Does a stack of four dielectric layers reflect at every angle up to 60°?

An infinite stack of period 1 has thicknesses d = 0.1, 0.4, 0.2 and 0.3 and permittivities ε = 10, 4, 2.5 and 16. Let ν be the period over the vacuum wavelength, and λ = (2πν)². Light that has angle θ in vacuum obeys −(p u′)′ = λ w u, with p = 1 and w = ε − sin²θ for TE waves, or p = 1/ε and w = 1 − sin²θ/ε for TM waves. The first gap runs from ν₁ to ν₂. Is any frequency in it for both polarizations and all θ ≤ 60°?

Bounds are rounded outwards (lower ones down, upper ones up). Percentages come from the printed numbers.

As θ grows w falls, so by min–max every edge rises, and only ν₂ at 0° and ν₁ at 60° matter. At 0° the two polarizations have the same bands, so start there with TE. The edges are the two lowest antiperiodic eigenvalues λⱼ = 1/xⱼ, and by Hadamard's theorem the period's transfer matrix has (2 + tr T)/4 = Π(1 − λxⱼ). A layer with r = d/p, m = wd and φ² = λrm multiplies (u, pu′) by [[cos φ, r sin φ/φ], [−λm sin φ/φ, cos φ]]. The running product T is a power series with exact rational coefficients, shown here cut short and rounded:

through layer | r | m | T₁₁ | T₁₂ | T₂₁ | T₂₂
1 | 0.1 | 1 | 1 − 0.05λ + 0.00041667λ² | 0.1 − 0.0016667λ | −λ + 0.016667λ² | 1 − 0.05λ + 0.00041667λ²
2 | 0.4 | 1.6 | 1 − 0.77λ + 0.082817λ² | 0.5 − 0.096333λ | −2.6λ + 0.58733λ² | 1 − 0.53λ + 0.053217λ²
3 | 0.2 | 0.5 | 1 − 1.34λ + 0.24787λ² | 0.7 − 0.23067λ | −3.1λ + 1.1107λ² | 1 − 0.83λ + 0.13247λ²
4 | 0.3 | 4.8 | 1 − 2.99λ + 1.8555λ² | 1 − 1.0557λ | −7.9λ + 10.927λ² | 1 − 4.91λ + 2.7301λ²

The full, unrounded product has
(2 + tr T)/4 ≈ 1 − 1.975 λ + 1.146383 λ² − 0.2656140 λ³ + 0.03293228 λ⁴ − 0.002538609 λ⁵ + …

The xⱼ are the Green's operator's eigenvalues, all positive, and Newton's identities give its traces sₙ = Σ xⱼⁿ:
s₁ = Σr Σm/4 = 1×7.9/4 = 1.975
s₂ ≈ 1.975 s₁ − 1.146383 × 2 ≈ 1.607859
s₃ ≈ 1.975 s₂ − 1.146383 s₁ + 0.2656140 × 3 ≈ 1.708257
s₄ ≈ 1.975 s₃ − 1.146383 s₂ + 0.2656140 s₁ − 0.03293228 × 4 ≈ 1.923444
s₅ ≈ 1.975 s₄ − 1.146383 s₃ + 0.2656140 s₂ − 0.03293228 s₁ + 0.002538609 × 5 ≈ 2.215207

Since x₁ ≤ s₁, ν₁ ≥ 0.113 (Lyapunov, Krein). The ratio sₙ/sₙ₋₁ bounds x₁ from below, being a weighted mean of the xⱼ. Likewise the roots of (s₃ − xs₂)(s₅ − xs₄) = (s₄ − xs₃)² are Ritz values, and bound x₁ and x₂ from below. From these s₂ to s₅, x² − 1.58182x + 0.484318 ≈ 0, so x₁ ≥ 1.1667 and x₂ ≥ 0.415. Each leaves less of s₅ for the other: x₁⁵ + x₂⁵ ≤ s₅, with x₂ ≤ x₁, gives x₁ ≤ 1.1712 and x₂ ≤ 0.557. The exact traces confirm all four. Without rounding, in terms of ν = 1/(2π√x), and ending at other traces, against a true gap of about 0.08423 (uncertified, from the roots of 2 + tr T):

last trace | ν₁ | ν₂ | share of the gap proved
1 | ≥ 0.113 | ≥ 0.160 | none
2 | [0.141, 0.177] | ≥ 0.168 | none
3 | [0.1455, 0.1545] | ≥ 0.178 | 27.9%
4 | [0.1466, 0.1491] | [0.190, 0.362] | 48.6%
5 | [0.14706, 0.14735] | [0.213, 0.248] | 77.9%
6 | [0.147138, 0.147161] | [0.2267, 0.2339] | 94.4%
7 | [0.1471448, 0.1471464] | [0.2304, 0.2318] | 98.8%
8 | [0.1471452, 0.1471454] | [0.23120, 0.23145] | 99.8%
9 | [0.1471453, 0.1471454] | [0.231342, 0.231387] | 99.96%

For TM at 60°:

through layer | r | m | T₁₁ | T₁₂ | T₂₁ | T₂₂
1 | 1 | 0.0925 | 1 − 0.04625λ + 0.00035651λ² | 1 − 0.015417λ | −0.0925λ + 0.0014260λ² | 1 − 0.04625λ + 0.00035651λ²
2 | 1.6 | 0.325 | 1 − 0.45425λ + 0.038757λ² | 2.6 − 0.48808λ | −0.4175λ + 0.068674λ² | 1 − 0.63125λ + 0.056825λ²
3 | 0.5 | 0.14 | 1 − 0.698λ + 0.091632λ² | 3.1 − 0.90054λ | −0.5575λ + 0.14851λ² | 1 − 1.0303λ + 0.15170λ²
4 | 4.8 | 0.2859375 | 1 − 4.0603λ + 1.9741λ² | 7.9 − 9.0711λ | −0.84344λ + 0.79609λ² | 1 − 2.6029λ + 1.3975λ²

The full, unrounded product has
(2 + tr T)/4 ≈ 1 − 1.66579 λ + 0.842899 λ² − 0.170406 λ³ + 0.0184523 λ⁴ − 0.00124294 λ⁵ + …

s₁ = Σr Σm/4 = 7.9×0.8434375/4 = 1.6657890625
s₂ ≈ 1.66579 s₁ − 0.842899 × 2 ≈ 1.08906
s₃ ≈ 1.66579 s₂ − 0.842899 s₁ + 0.170406 × 3 ≈ 0.921271
s₄ ≈ 1.66579 s₃ − 0.842899 s₂ + 0.170406 s₁ − 0.0184523 × 4 ≈ 0.826728
s₅ ≈ 1.66579 s₄ − 0.842899 s₃ + 0.170406 s₂ − 0.0184523 s₁ + 0.00124294 × 5 ≈ 0.761676

From these s₂ to s₅, x² − 1.3149x + 0.35320 ≈ 0, so x₁ ≥ 0.93859 and x₂ ≥ 0.376. Then x₁ ≤ 0.94514 and x₂ ≤ 0.507. The exact traces confirm all four. Without rounding, in terms of ν = 1/(2π√x), and ending at other traces, against a true gap of about 0.07780:

last trace | ν₁ | ν₂ | share of the gap proved
1 | ≥ 0.123 | ≥ 0.174 | none
2 | [0.155, 0.197] | ≥ 0.185 | none
3 | [0.161, 0.174] | ≥ 0.192 | 23.1%
4 | [0.1630, 0.1669] | [0.203, 0.395] | 46.4%
5 | [0.16371, 0.16428] | [0.223, 0.260] | 75.5%
6 | [0.163864, 0.163913] | [0.2372, 0.2444] | 94.2%
7 | [0.1638792, 0.1638829] | [0.2408, 0.2421] | 98.9%
8 | [0.1638804, 0.1638807] | [0.24155, 0.24176] | 99.8%
9 | [0.1638804, 0.1638806] | [0.241660, 0.241695] | 99.97%

So ν₁ at 60° lies in [0.1638804, 0.1638806] for TM, and nine traces likewise put it in [0.15204, 0.15205] for TE, against [0.231342, 0.231387] for ν₂ at 0°. Hence 0.1638806 < ν < 0.231342 is in the gap throughout, which is 80% of the gap proved at 0°.